Spectral gap of a quantum graph with 14 vertices and 18 wires

The wires are BC, BE, CE, CF, DL, FH, HN of length 1; AG, AK, CD, EJ, FG, FJ, GM of length 2; AB, DI, HI, IJ of length 4. The Hamiltonian is −d²/dx², with ψ continuous and outgoing slopes that add up to zero at each vertex, so λ₁ = 0. Bound the gap λ₂. Then enclose the next levels.

Bounds are rounded outwards (lower ones down, upper ones up). Percentages and ratios come from the printed bounds.

Cutting AK, DL, GM or HN disconnects the graph, so rearrangement compares it only with an interval of the same length 37 (Nicaise): λ₂ ≥ π²/1369 ≥ 0.00720.

From above, take ψ linear on each wire, with A = 9, B = 1, C = −1, D = −5, E = 0, F = 0, G = 7, H = −2, I = −7, J = −2, K = 11, L = −5, M = 8, N = −2.

wire | ℓ | ∫ψ′² | ∫ψ | ∫ψ²
AB | 4 | 16 | 20 | 364/3
AG | 2 | 2 | 16 | 386/3
AK | 2 | 2 | 20 | 602/3
BC | 1 | 4 | 0 | 1/3
BE | 1 | 1 | 1/2 | 1/3
CD | 2 | 8 | −6 | 62/3
CE | 1 | 1 | −1/2 | 1/3
CF | 1 | 1 | −1/2 | 1/3
DI | 4 | 1 | −24 | 436/3
DL | 1 | 0 | −5 | 25
EJ | 2 | 2 | −2 | 8/3
FG | 2 | 49/2 | 7 | 98/3
FH | 1 | 4 | −1 | 4/3
FJ | 2 | 2 | −2 | 8/3
GM | 2 | 1/2 | 15 | 338/3
HI | 4 | 25/4 | −18 | 268/3
HN | 1 | 0 | −2 | 4
IJ | 4 | 25/4 | −18 | 268/3
all | 37 | 163/2 | −1/2 | 2933/3

With its mean removed, λ₂ ≤ (163/2)/(2933/3 − (−1/2)²/37) = 36186/434081 ≤ 0.08337.

On all such functions, ∫ψ′² − 0.081∫ψ² has the diagonal (1.034, 2.088, 3.365, 1.561, 2.392, 2.838, 1.338, 2.088, 0.426, 1.034, 0.446, 0.973, 0.446, 0.973) and the off-diagonals −1.0135 for ℓ = 1, −0.527 for ℓ = 2 and −0.304 for ℓ = 4. Of its pivots 1.03, 2.00, 2.85, 1.46, 1.01, 2.12, 0.854, 1.50, 0.274, −0.739, 0.195, 0.408, 0.050, 0.117, one is negative, so these functions' gap exceeds 0.081. The rest of a general ψ vanishes at the vertices, adds its energy without a cross term, and costs at least π²/16. By Cauchy–Schwarz, 1/λ₂ ≤ 1/0.081 + 16/π², so λ₂ ≥ 0.07159. Dividing the wires into equal elements, the same two arguments give:

length | nodes | lower | upper | width/upper | time
1 | 33 | 0.07689 | 0.07751 | 0.80% | 2 ms
1/2 | 70 | 0.07697 | 0.07714 | 0.22% | 4 ms
1/4 | 144 | 0.076999 | 0.077038 | 0.051% | 20 ms
1/8 | 292 | 0.0770047 | 0.0770143 | 0.012% | 70 ms

On a wire of length ℓ, a solution of energy k² is fixed by its end values, which allows an exact count. The number of levels below k² is Σ⌊kℓ/π⌋ plus the number of negative Gaussian pivots of the vertex matrix with diagonal Σ cot kℓ and off-diagonals −1/sin kℓ.

Here every kℓ is below π, so only the pivots count.

k | pivots, A to N | count
0.2775 | 3.72, 7.18, 10.3, 5.27, 3.64, 7.67, 3.09, 5.40, 0.922, −2.97, 0.663, 1.48, 0.136, 0.00019 | 1
0.27751 | 3.72, 7.18, 10.3, 5.27, 3.64, 7.67, 3.09, 5.40, 0.921, −2.97, 0.663, 1.47, 0.136, −0.0045 | 2

The count alone gives 0.0770062 ≤ λ₂ ≤ 0.0770119, and its lower bound is 11 times the first one.

The same count encloses the next levels, here beside Friedlander's lower bound (nπ/74)² and the levels ((n − 1)π/37)² of an interval, which are no bound in general.

n | Friedlander | interval | lower | upper
3 | 0.0162 | 0.0288 | 0.1991 | 0.1993
4 | 0.0288 | 0.0649 | 0.2191 | 0.2192
5 | 0.0450 | 0.115 | 0.2586 | 0.2588
6 | 0.0648 | 0.180 | 0.3163 | 0.3165
7 | 0.0883 | 0.260 | 0.4864 | 0.4865
8 | 0.115 | 0.353 | 0.7615 | 0.7616
9 | 0.145 | 0.461 | 0.8147 | 0.8148
10 | 0.180 | 0.584 | 0.9814 | 0.9816
11 | 0.218 | 0.721 | 1.008 | 1.009
12 | 0.259 | 0.872 | 1.309 | 1.311